The one-dimensional exponential model of N⁴⁺

Three electrons on a continuous line repel by w(r) = exp(−r/2), in atomic units. A nucleus of charge 7 attracts each with v(x) = −7 exp(−|x|/2). E is the lowest doublet, and E′ the lowest quartet.

Bounds, including those on v and orbital energies, are rounded outwards (lower ones down, upper ones up). Gaps come from the printed numbers.

Cutting the line at ±7 with Neumann conditions can only lower E, and v ≥ −0.212 outside. With one, two or three electrons out there, their repulsion dropped and the rest bounded as below, the energy is at least −9.857 − 0.212 = −10.069, −5.311 − 2 × 0.212 = −5.735 or −3 × 0.212 = −0.636. So a lower bound for |x| < 7 holds on the whole line, up to −10.069.

At the nucleus, v(0) = −7. Inside the cuts, orbitals 1 to 6 have energies of at least −5.311, −3.407, −2.380, −1.584, −1.039, −0.624. Dropping w gives E ≥ −2 × 5.311 − 3.407 = −14.029.

A preliminary trial state gives E ≤ −12.11. Bazley's inequality w ≥ P[P(w + c)⁻¹P]⁻¹P − c holds for any projection P and shift c > 0. If P keeps the orbital products with energy under the cutoff −12.11 + 3c, all others stay at or above −12.11, and a finite matrix gives the bound. Projected singly, the pairs in the orbitals (1,1,2), even or odd under exchange, would trade means for harmonic means:
pair | number | ⟨w⟩ | 1/⟨1/(w + 0.3)⟩ − 0.3
(1,1) even | 1 | 0.771 | 0.747
(1,2) odd | 1.5 | 0.627 − 0.077 ≈ 0.550 | 0.524
(1,2) even | 0.5 | 0.627 + 0.077 ≈ 0.704 | 0.668
First order is about −14.029 + 0.771 + 1.5 × 0.550 + 0.5 × 0.704 ≈ −12.081. The cutoff −11.21 keeps six doublets and gives −12.158. The best trial state's main configurations in the first eight orbitals have these uncertified weights.
orbitals | energy | in that matrix's lowest state | in the best trial state
(1,1,2) | −2 × 5.311 − 3.407 = −14.029 | 0.9874 | 0.9806
(1,1,4) | −2 × 5.311 − 1.584 = −12.206 | 0.0123 | 0.0129
(1,2,3) | −5.311 − 3.407 − 2.380 = −11.098 | left out | 0.0055
(1,1,6) | −2 × 5.311 − 0.624 = −11.246 | 0.0003 | 0.0004
all others | – | under 0.0005 | 0.0006

Rayleigh–Ritz with walls at ±7 gives upper bounds, and gaps are relative to w's effect, 1.91.
c | cutoff | Neumann states | lower | upper | gap | time
0.3 | −11.21 | 6 | −12.158 | −12.101 | 3.0% | 30 ms
1 | −9.11 | 24 | −12.1250 | −12.1177 | 0.38% | 40 ms
2 | −6.11 | 105 | −12.1207 | −12.1187 | 0.10% | 50 ms
3 | −3.11 | 324 | −12.11973 | −12.11897 | 0.040% | 90 ms
5 | 2.89 | 1293 | −12.11931 | −12.11906 | 0.013% | 0.79 s
So −12.11931 ≤ E ≤ −12.11906. Removing electrons in turn (the least spin is lowest, by Lieb–Mattis) leaves N⁵⁺ in [−9.85658, −9.85655], costing 2.26248 to 2.26276, then N⁶⁺ in [−5.31095, −5.31094], costing 4.54560 to 4.54564.

The same method encloses the other state.
state | bound without w (inside the cuts) | main orbitals and weight | lower | upper | minus E
lowest quartet | −11.098 | (1,2,3), 97% | −9.734210 | −9.734186 | [2.384850, 2.385124]

Heavier nuclei give:
nuclear charge | E | E′ − E
8 | [−14.37703, −14.37617] | [2.72578, 2.72672]
9 | [−16.66819, −16.66724] | [3.05392, 3.05497]
11 | [−21.33053, −21.33019] | [3.67834, 3.67880]